3-state Potts model on the sodalite net, with J₁, J₂ and J₄

The infinite sodalite net has sites (2,1,0), (1,2,0), (2,0,1), (0,2,1), (1,0,2), (0,1,2), repeated with periods (2,2,2), (2,−2,2) and (−2,2,2), with metric R² = x² + y² + z². Each site has one of 3 colours s, and H = Σ J δ(sᵢ, sⱼ), counting each pair once, with couplings labelled by symmetry class.

class | R² | example | pairs per site
1 | 2 | (2,1,0) to (1,2,0) | 2
2 | 4 | (2,−1,0) to (2,1,0) | 1
4 | 8 | (2,1,0) to (0,1,2) | 2

Bound the ground-state energy per site, E₀, for (J₁, J₂, J₄) = (4, 3, −1), (20, 4, −1), (6, 3, −2) and (−2, 1, 1).

With spatial averages P = ⟨δ(sᵢ, sⱼ)⟩, the energy per site is E = 2J₁P₁ + J₂P₂ + 2J₄P₄. An inequality that holds in every state of a small cluster can be averaged over all the cluster's symmetry images. That makes it a linear constraint on these moments in any configuration, periodic or not. Below, a, b, c, … are the values on a cluster's sites, in order, and brackets give the classes of their pairs. Each step adds a constraint that the last optimum violates, and minimizes E again. The steps were picked from a wider search, with the final certificate known.

For (4, 3, −1), E = 8P₁ + 3P₂ − 2P₄. Term by term, E ≥ −2 at the moments (P₁, P₂, P₄) = (0, 0, 1).
On the square a (2,0,−1), b (2,−1,0), c (2,1,0), d (2,0,1) [ab, ac, bd, cd in class 1; ad, bc in 2], unit weights give ⟨Σ N²⟩ = 4 + 8P₁ + 4P₂ ≥ 4+1+1, or L₁ = −1 + 4P₁ + 2P₂ ≥ 0. Here N is the total weight of the sites of one colour, and 3 integers with a given sum have the least Σ N² when as equal as possible. It was −1 at the last optimum; now linear programming gives E ≥ −1/2 at (0, 1/2, 1).
On the 8-site cluster a (2,0,−1), b (2,−1,0), c (2,1,0), d (1,2,0), e (3,2,0), f (2,0,1), g (3,0,2), k (0,1,2) [ab, ac, bf, cd, ce, cf, fg in 1; af, bc, de in 2; ad, ae, bg, cg, df, dk, ef, fk in a further class 3, with R² = 6; ck, eg in 4; ag, bd, be, gk in a further class 5, with R² = 10; bk, dg in a further class 6, with R² = 12; ak, ek in a further class 7, with R² = 14], weights 1, 1, 1, 1, −1, 1, 1, −1 give ⟨Σ N²⟩ = 8 + 10P₁ + 2P₂ − 4P₄ ≥ 4+1+1, or L₂ = 1 + 5P₁ + P₂ − 2P₄ ≥ 0. It was −1/2; now E ≥ −1/6 at (1/6, 1/6, 1).
On a (2,0,−1), b (2,−1,0), c (2,1,0), d (1,2,0), e (2,0,1), f (1,0,2), with [ab] for δ(a, b), add these lines, whose means follow the arrows:
  2([cd] + [ef]) + [ab] + [ac] + [be] + [ce] → 8P₁
  [ae] + [bc] → 2P₂
  −3[df] → −3P₄
  [ad] + [bf] − ([cf] + [de]) → 0, in class 3
Over 3⁶ states the least sum is −1, so L₃ = 1 + 8P₁ + 2P₂ − 3P₄ ≥ 0. It was −1/3; now E ≥ 0 at (1/4, 0, 1).
The certificate is E = L₁ + (1/2)L₃ + (1/2)(1 − P₄), in which no term is negative. From above, a search of periodic cells suggests colour 1 at (2,1,0), (1,2,0), (1,0,2), (0,1,2); colour 2 at (2,3,0), (0,3,2), (2,0,3), (0,2,3); otherwise colour 3, with periods (4,0,0), (0,4,0), (0,0,4) (12-site cell). Per cell 6 of 24, 0 of 12 and 24 of 24 pairs are alike, which matches the optimum, so E₀ = 0.
Relative to the ordering energy (a uniformly random configuration’s energy minus this one’s), 3, the gap went 67%, 17%, 5.6%, 0, and dropping one constraint reopens it to 22% (L₁) or 5.6% (L₃). For general couplings the multipliers are (2J₂ − J₁)/2 on L₁, (J₁ − J₂)/2 on L₃ and (3J₂ − 3J₁ − 4J₄)/2 on (1 − P₄). Varying J₄ alone, the proof holds for J₄ ≤ −3/4.

For (20, 4, −1), E = 40P₁ + 4P₂ − 2P₄. With L₁ to L₃, E ≥ 2/3 at (0, 1/2, 2/3).
On the sites of L₃, add:
  2([ab] + [ac] + [be] + [cd] + [ef]) + [ce] → 11P₁
  [ae] + [bc] → 2P₂
  −2[df] → −2P₄
  [ad] + [bf] − ([cf] + [de]) → 0, in class 3
Over 3⁶ states the least sum is 0, so L₄ = 11P₁ + 2P₂ − 2P₄ ≥ 0. It was −1/3; now E ≥ 1 at (0, 1/2, 1/2).
The certificate is E − 1 = L₁ + L₄ + 25P₁. Take colour 1 at (2,1,0), (−1,2,0), (2,3,0), (−2,0,1), (3,0,2), (0,1,2), (0,3,2), (0,2,5); colour 2 at (1,0,−2), (0,2,−1), (3,2,0), (2,0,1), (0,2,1), (−1,0,2), (2,0,3), (1,2,4); otherwise colour 3, with periods (0,4,0), (4,0,4), (4,0,−4) (24-site cell). Per cell 0 of 48, 12 of 24 and 24 of 48 pairs are alike, which matches the optimum, so E₀ = 1.
Relative to the ordering energy, 14 − 1 = 13, the gap went 2.6%, 0, and dropping one constraint reopens it to 7.7% (L₁) or 2.6% (L₄). The simpler choice of colour 1 at (3,2,0), (2,0,1), (0,3,2); colour 2 at (1,2,0), (0,1,2), (2,0,3); otherwise colour 3, with periods (4,0,0), (0,4,0), (0,0,4) (12-site cell) has moments (0, 1/2, 0), so the certificate's nonzero term is L₄ = 1, and it lies 1 above the lower bound.

For (6, 3, −2), E = 12P₁ + 3P₂ − 4P₄. With L₁ to L₄, E ≥ −29/26 at (1/13, 9/26, 10/13).
On a (1,0,−2), b (2,0,−1), c (1,−2,0), d (2,−1,0), e (2,1,0), f (1,2,0), g (2,0,1), k (1,0,2), add:
  2([ab] + [bd] + [be] + [cd] + [dg] + [ef] + [eg] + [gk]) → 16P₁
  2([bg] + [de]) → 4P₂
  −([ac] + [af] + [ck] + [fk]) → −4P₄
Over 3⁸ states the least sum is 0, so L₅ = 4P₁ + P₂ − P₄ ≥ 0. It was −3/26; now E ≥ −1 at (0, 1, 1).
The certificate is E + 1 = 3L₅ + (1 − P₄). Take colour 1 at (2,1,0), (0,1,2); colour 2 at (1,2,0), (1,0,2); otherwise colour 3, with periods (2,2,2), (2,−2,2), (−2,2,2) (6-site cell). Per cell 0 of 12, 6 of 6 and 12 of 12 pairs are alike, which matches the optimum, so E₀ = −1.
Relative to the ordering energy, 11/3 + 1 = 14/3, the gap went 2.5%, 0, and dropping one constraint reopens it to 2.5% (L₅). For general couplings the multipliers are J₂ on L₅, 2J₁ − 4J₂ on P₁ and −J₂ − 2J₄ on (1 − P₄). Varying J₂ alone, the proof holds for 0 ≤ J₂ ≤ 3. Above 3 the structure is beaten by colour 1 at (2,1,0), (1,2,0), (1,0,2), (0,1,2); colour 2 at (2,3,0), (0,3,2), (2,0,3), (0,2,3); otherwise colour 3, with periods (4,0,0), (0,4,0), (0,0,4) (12-site cell), with moments (1/4, 0, 1).

For (−2, 1, 1), E = −4P₁ + P₂ + 2P₄. With L₁ to L₅, E ≥ −4 at (1, 0, 0).
On (2,−1,0), (2,1,0), (2,0,1) [ac, bc in 1; ab in 2], weights 1, 1, −1 give ⟨Σ N²⟩ = 3 − 4P₁ + 2P₂ ≥ 1, or L₆ = 1 − 2P₁ + P₂ ≥ 0. It was −1; now E ≥ −3 at (1, 1, 0).
On a (2,0,1), b (2,1,0), c (1,2,0), d (0,2,1) [ab, bc, cd in 1; da in 4], one of a = b, b = c, c = d, d ≠ a must fail. Their failure rates obey 3(1 − P₁) + (P₄) ≥ 1, or L₇ = 2 − 3P₁ + P₄ ≥ 0. It was −1; now E ≥ −7/3 at (2/3, 1/3, 0).
On the sites of L₅, add:
  −([ab] + [bd] + [be] + [cd] + [dg] + [ef] + [eg] + [gk]) → −8P₁
  [bg] + [de] → 2P₂
  [ac] + [af] + [ck] + [fk] → 4P₄
Over 3⁸ states the least sum is −4, so L₈ = 2 − 4P₁ + P₂ + 2P₄ ≥ 0. It was −1/3; now E ≥ −2 at (3/4, 1/2, 1/4).
The certificate is E + 2 = L₈. Take colour 1 at (1,2,0), (0,2,1), (0,1,2); otherwise colour 2, with periods (2,2,2), (2,−2,2), (−2,2,2) (6-site cell). Per cell 6 of 12, 0 of 6 and 0 of 12 pairs are alike, and the moments are (1/2, 0, 0), so E₀ = −2.
Relative to the ordering energy, −1/3 + 2 = 5/3, the gap went 120%, 60%, 20%, 0, and dropping one constraint reopens it to 20% (L₈).

The searches whose results were kept took 0.5 s.